Masses 1, 5 and 5 with charges 1, 1 and 3 in a 2D trap, at coupling 0.2

In the 2D continuum (ħ = 1), with no exchange symmetry imposed,
H = p₁²/2 + p₂²/10 + p₃²/10 + r₁²/2 + r₂²/2 + 3r₃²/2 + 0.2/r₁₂ + 0.6/r₁₃ + 0.6/r₂₃.
Bound the lowest energy E.

Final and intermediate bounds are rounded outwards (lower ones down, upper ones up), with their coefficients rounded in the safe direction. Gaps come from the printed bounds.

1. No repulsion. Dropping the positive repulsion leaves independent oscillators, so E ≥ (1 + √5/5 + √15/5) ≥ 2.221.

2. Tangents. By convexity in r², g/r ≥ 3g/(2d) − gr²/(2d³):
d = 1.4: 0.2/r₁₂ ≥ 0.2142 − 0.073r₁₂²/2
d = 1.3: 0.6/r₁₃ ≥ 0.6923 − 0.274r₁₃²/2
d = 1.1: 0.6/r₂₃ ≥ 0.8181 − 0.451r₂₃²/2
The potential is then at least 1.7246 + Σ Kᵢⱼrᵢ·rⱼ/2, with K = [0.653, 0.073, 0.274; 0.073, 0.476, 0.451; 0.274, 0.451, 2.275].

3. A sum of squares. For symmetric B and the mass matrix M, Σ ‖(∇ⱼ + (Br)ⱼ)ψ‖²/(2mⱼ) ≥ 0 says that the kinetic energy plus r·BM⁻¹Br/2 is at least Σ Bᵢᵢ/mᵢ. B = [0.79, 0.05, 0.19; 0.05, 1.44, 0.47; 0.19, 0.47, 3.3] leaves
K − BM⁻¹B = [0.02118, 0.00124, −0.0062; 0.00124, 0.0146, −0.00406; −0.0062, −0.00406, 0.01672],
which is diagonally dominant, hence nonnegative. Dropping it, E ≥ 1.7246 + (0.79 + 1.44/5 + 3.3/5) ≥ 3.462.

4. A Gaussian trial state. In exp(−r·Cr/20), ⟨pᵢ²⟩ = Cᵢᵢ/10, and each Cartesian component has the covariance 5C⁻¹. A component of rᵢⱼ has the variance σ² = 5(C⁻¹ᵢᵢ + C⁻¹ⱼⱼ − 2C⁻¹ᵢⱼ), and ⟨1/rᵢⱼ⟩ = √(π/2)/σ. Take C = [7, 1, 3; 1, 12, 6; 3, 6, 31], whose leading minors are 7, 83, 2249, with C⁻¹ = [336, −13, −30; −13, 208, −39; −30, −39, 83]/2249.
Kinetic energy: 0.05(7 + 12/5 + 31/5) = 0.78
Trap: 5(336 + 208 + 3·83)/2249 ≤ 1.7631
Repulsion: √(224.9π)·(0.2/√570 + 0.6/√479 + 0.6/√369) ≤ 1.7817
So E ≤ 0.78 + 1.7631 + 1.7817 ≤ 4.325.

Result: 3.462 ≤ E ≤ 4.325. The gap is 41.0% of the trial energy's rise above step 1, 2.104.

Second case. With no exchange symmetry imposed,
H = p₁²/2 + p₂²/10 + p₃²/10 + r₁²/2 + r₂²/2 + 3r₃²/2 + 0.5/r₁₂ + 1.5/r₁₃ + 1.5/r₂₃.

1. No repulsion. As in the last case.

2. Tangents. By convexity in r², g/r ≥ 3g/(2d) − gr²/(2d³):
d = 1.6: 0.5/r₁₂ ≥ 0.4687 − 0.123r₁₂²/2
d = 1.5: 1.5/r₁₃ ≥ 1.5 − 0.445r₁₃²/2
d = 1.4: 1.5/r₂₃ ≥ 1.6071 − 0.547r₂₃²/2
The potential is then at least 3.5758 + Σ Kᵢⱼrᵢ·rⱼ/2, with K = [0.432, 0.123, 0.445; 0.123, 0.33, 0.547; 0.445, 0.547, 2.008].

3. A sum of squares. B = [0.63, 0.09, 0.35; 0.09, 1.09, 0.63; 0.35, 0.63, 3] leaves
K − BM⁻¹B = [0.00898, 0.00258, 0.00316; 0.00258, 0.0049, 0.00016; 0.00316, 0.00016, 0.00612],
which is diagonally dominant, hence nonnegative. Dropping it, E ≥ 3.5758 + (0.63 + 1.09/5 + 3/5) ≥ 5.023.

4. A Gaussian trial state. Take C = [6, 1, 4; 1, 9, 7; 4, 7, 29], whose leading minors are 6, 53, 1155, with C⁻¹ = [212, −1, −29; −1, 158, −38; −29, −38, 53]/1155.
Kinetic energy: 0.05(6 + 9/5 + 29/5) = 0.68
Trap: 5(212 + 158 + 3·53)/1155 ≤ 2.2901
Repulsion: √(115.5π)·(0.5/√372 + 1.5/√323 + 1.5/√287) ≤ 3.7703
So E ≤ 0.68 + 2.2901 + 3.7703 ≤ 6.741.

Result: 5.023 ≤ E ≤ 6.741. The gap is 38.0% of the trial energy's rise above step 1, 4.52.

Third case. With no exchange symmetry imposed,
H = p₁²/2 + p₂²/10 + p₃²/10 + r₁²/2 + r₂²/2 + 3r₃²/2 + 1/r₁₂ + 3/r₁₃ + 3/r₂₃.

1. No repulsion. As in the last case.

2. Tangents. By convexity in r², g/r ≥ 3g/(2d) − gr²/(2d³):
d = 2: 1/r₁₂ ≥ 0.75 − 0.125r₁₂²/2
d = 1.8: 3/r₁₃ ≥ 2.5 − 0.515r₁₃²/2
d = 1.72: 3/r₂₃ ≥ 2.6162 − 0.590r₂₃²/2
The potential is then at least 5.8662 + Σ Kᵢⱼrᵢ·rⱼ/2, with K = [0.36, 0.125, 0.515; 0.125, 0.285, 0.59; 0.515, 0.59, 1.895].

3. A sum of squares. B = [0.56, 0.08, 0.45; 0.08, 0.89, 0.75; 0.45, 0.75, 2.8] leaves
K − BM⁻¹B = [0.00462, −0.00154, −0.001; −0.00154, 0.00768, 0.0005; −0.001, 0.0005, 0.012],
which is diagonally dominant, hence nonnegative. Dropping it, E ≥ 5.8662 + (0.56 + 0.89/5 + 2.8/5) ≥ 7.164.

4. A Gaussian trial state. Take C = [5, 1, 5; 1, 8, 8; 5, 8, 27], whose leading minors are 5, 39, 613, with C⁻¹ = [152, 13, −32; 13, 110, −35; −32, −35, 39]/613.
Kinetic energy: 0.05(5 + 8/5 + 27/5) = 0.6
Trap: 5(152 + 110 + 3·39)/613 ≤ 3.0914
Repulsion: √(61.3π)·(1/√236 + 3/√255 + 3/√219) ≤ 6.3237
So E ≤ 0.6 + 3.0914 + 6.3237 ≤ 10.016.

Result: 7.164 ≤ E ≤ 10.016. The gap is 36.6% of the trial energy's rise above step 1, 7.795.